Positive kernels for the spin-1 chain with XX couplings (1/r)(3/4)^(r − 1) and short-range XX bonds

Each site n ∈ ℤ has a spin Sₙ of length 1 (ħ = 1), and

H = Σₙ Σᵣ J(r) (SˣₙSˣₙ₊ᵣ + SʸₙSʸₙ₊ᵣ) + Σₙ [0.5 (SˣₙSˣₙ₊₁ + SʸₙSʸₙ₊₁)],

with J(r) = (1/r)(3/4)^(r − 1) for every r ≥ 1. Bound the ground-state energy per site, e, with no cut-off on the range.

Bounds are rounded outwards (lower ones down, upper ones up), and each term of a lower bound is rounded down. Gaps and percentages come from the printed numbers.

For a block of ℓ adjacent spins with total spin T, let Q(ℓ) = (Tˣ)² + (Tʸ)² ≥ 0. Summed over positions, it holds each pair at distance r < ℓ with weight 2(ℓ − r), and each [(Sˣₙ)² + (Sʸₙ)²] with weight ℓ. Since J = 1, 3/8, 3/16, 27/256, 81/1280, 81/2048, … is convex, the numbers a(ℓ) = [J(ℓ − 1) − 2J(ℓ) + J(ℓ + 1)]/2 are positive: a(4) = 51/2560, a(5) ≈ 0.00923, a(6) ≈ 0.00480, a(7) ≈ 0.00269, …. Per site, the sum of a(ℓ)Q(ℓ) over ℓ ≥ 4 is ½G(0) [(Sˣₙ)² + (Sʸₙ)²] + Σᵣ G(r) [SˣₙSˣₙ₊ᵣ + SʸₙSʸₙ₊ᵣ], where G equals J for r ≥ 3 and continues inwards along a straight line, G(2) = 69/256, G(1) = 45/128 and G(0) = 111/256. G is called a positive kernel because this operator is nonnegative.

Taking that operator out of H leaves J − G = 83/128 at r = 1 and 27/256 at r = 2, the short-range terms, and the self-energy −(111/512) [(Sˣₙ)² + (Sʸₙ)²]. This is the sum of the translates of

K = (147/256) (Sˣ₁Sˣ₂ + Sʸ₁Sʸ₂ + Sˣ₂Sˣ₃ + Sʸ₂Sʸ₃) + (27/256) (Sˣ₁Sˣ₃ + Sʸ₁Sʸ₃) − (37/512) [(Sˣ₁)² + (Sʸ₁)² + (Sˣ₂)² + (Sʸ₂)² + (Sˣ₃)² + (Sʸ₃)²],

and so at least K's lowest level per site. The sectors of K begin at −1.6273 for total Sᶻ = 0 (7 states), −1.511 for ±1 (6), −1.050 for ±2 (3) and −111/512 ≈ −0.217 for ±3 (1). So e ≥ −1.6273.

A matrix-product state of bond dimension 24, with blocks of over 49 spins bounded piecewise by Cauchy–Schwarz, gives e ≤ −1.439. It has ⟨Q(4)⟩ = 1.29, ⟨Q(5)⟩ = 2.15, ⟨Q(6)⟩ = 1.72, ⟨Q(7)⟩ = 2.51 and ⟨Q(12)⟩ = 2.97. Its Σ a(ℓ)⟨Q(ℓ)⟩ over 4 ≤ ℓ ≤ 49 is 0.072, which is 38% of the gap from −1.439 down to −1.6273.

Using only blocks with ℓ ≥ 6 gives G(0), …, G(4) ≈ 0.1819, 0.1582, 0.1345, 0.1107, 0.0870, so J − G ≈ 0.8418, 0.2405, 0.0768, 0.0185. Sharing each remaining term unevenly among its copies on five spins gives

K = 0.35 (Sˣ₁Sˣ₂ + Sʸ₁Sʸ₂) + 0.3 (Sˣ₂Sˣ₃ + Sʸ₂Sʸ₃) + 0.3418 (Sˣ₃Sˣ₄ + Sʸ₃Sʸ₄) + 0.35 (Sˣ₄Sˣ₅ + Sʸ₄Sʸ₅) + 0.2 (Sˣ₁Sˣ₃ + Sʸ₁Sʸ₃) − 0.1595 (Sˣ₂Sˣ₄ + Sʸ₂Sʸ₄) + 0.2 (Sˣ₃Sˣ₅ + Sʸ₃Sʸ₅) + 0.05 (Sˣ₁Sˣ₄ + Sʸ₁Sʸ₄) + 0.0268 (Sˣ₂Sˣ₅ + Sʸ₂Sʸ₅) + 0.0185 (Sˣ₁Sˣ₅ + Sʸ₁Sʸ₅) + 0.05 [(Sˣ₁)² + (Sʸ₁)²] − 0.15 [(Sˣ₂)² + (Sʸ₂)²] + 0.109 [(Sˣ₃)² + (Sʸ₃)²] − 0.15 [(Sˣ₄)² + (Sʸ₄)²] + 0.05 [(Sˣ₅)² + (Sʸ₅)²].

The lowest sectors of K begin at −1.5030 for total Sᶻ = 0, −1.492 for ±1, −1.416 for ±2 and −1.191 for ±3. So e ≥ −1.5030 − 0.0003 (rounding of the couplings) = −1.5033.

Below, couplings that fit in a cluster are bounded by minimizing over density matrices with equal left and right marginals. The longer ones are each set to their least value, about −1.414 J(r), or absorbed in a kernel that equals J at those distances. It is the straight line, or an optimized one that may hold any squares of weighted sums of 25 adjacent spins. A gap is the distance to −1.439 as a fraction of |e| ≈ 1.439.

spins | ΣJ beyond the cluster | bond by bond | gap | straight line | gap | optimized | gap | its time
3 | 0.47 | −2.054 | 43% | −1.604 | 11% | −1.567 | 8.9% | 0.1 s
4 | 0.29 | −2.006 | 39% | −1.554 | 8.0% | −1.534 | 6.6% | 0.2 s
5 | 0.18 | −1.686 | 17% | −1.502 | 4.4% | −1.487 | 3.3% | 0.6 s

Altogether −1.487 ≤ e ≤ −1.439. The lower bound comes from the table's optimized entry for five spins, by a separate certificate that is not printed. On five spins the optimized kernel leaves a gap of 0.048, 5.1 times smaller than the 0.247 from bounding far bonds one by one. The kernels there, and the uncertified means of SˣₙSˣₙ₊ᵣ + SʸₙSʸₙ₊ᵣ, are:

r | J | straight-line G | optimized G | mean with the optimized G | in the trial state
0 | – | 0.182 | 0.114 | – | –
1 | 1.0 | 0.158 | 0.076 | −1.147 | −1.110
2 | 0.38 | 0.134 | 0.057 | 0.952 | 0.855
3 | 0.19 | 0.111 | 0.049 | −0.951 | −0.760
4 | 0.11 | 0.087 | 0.051 | 1.141 | 0.690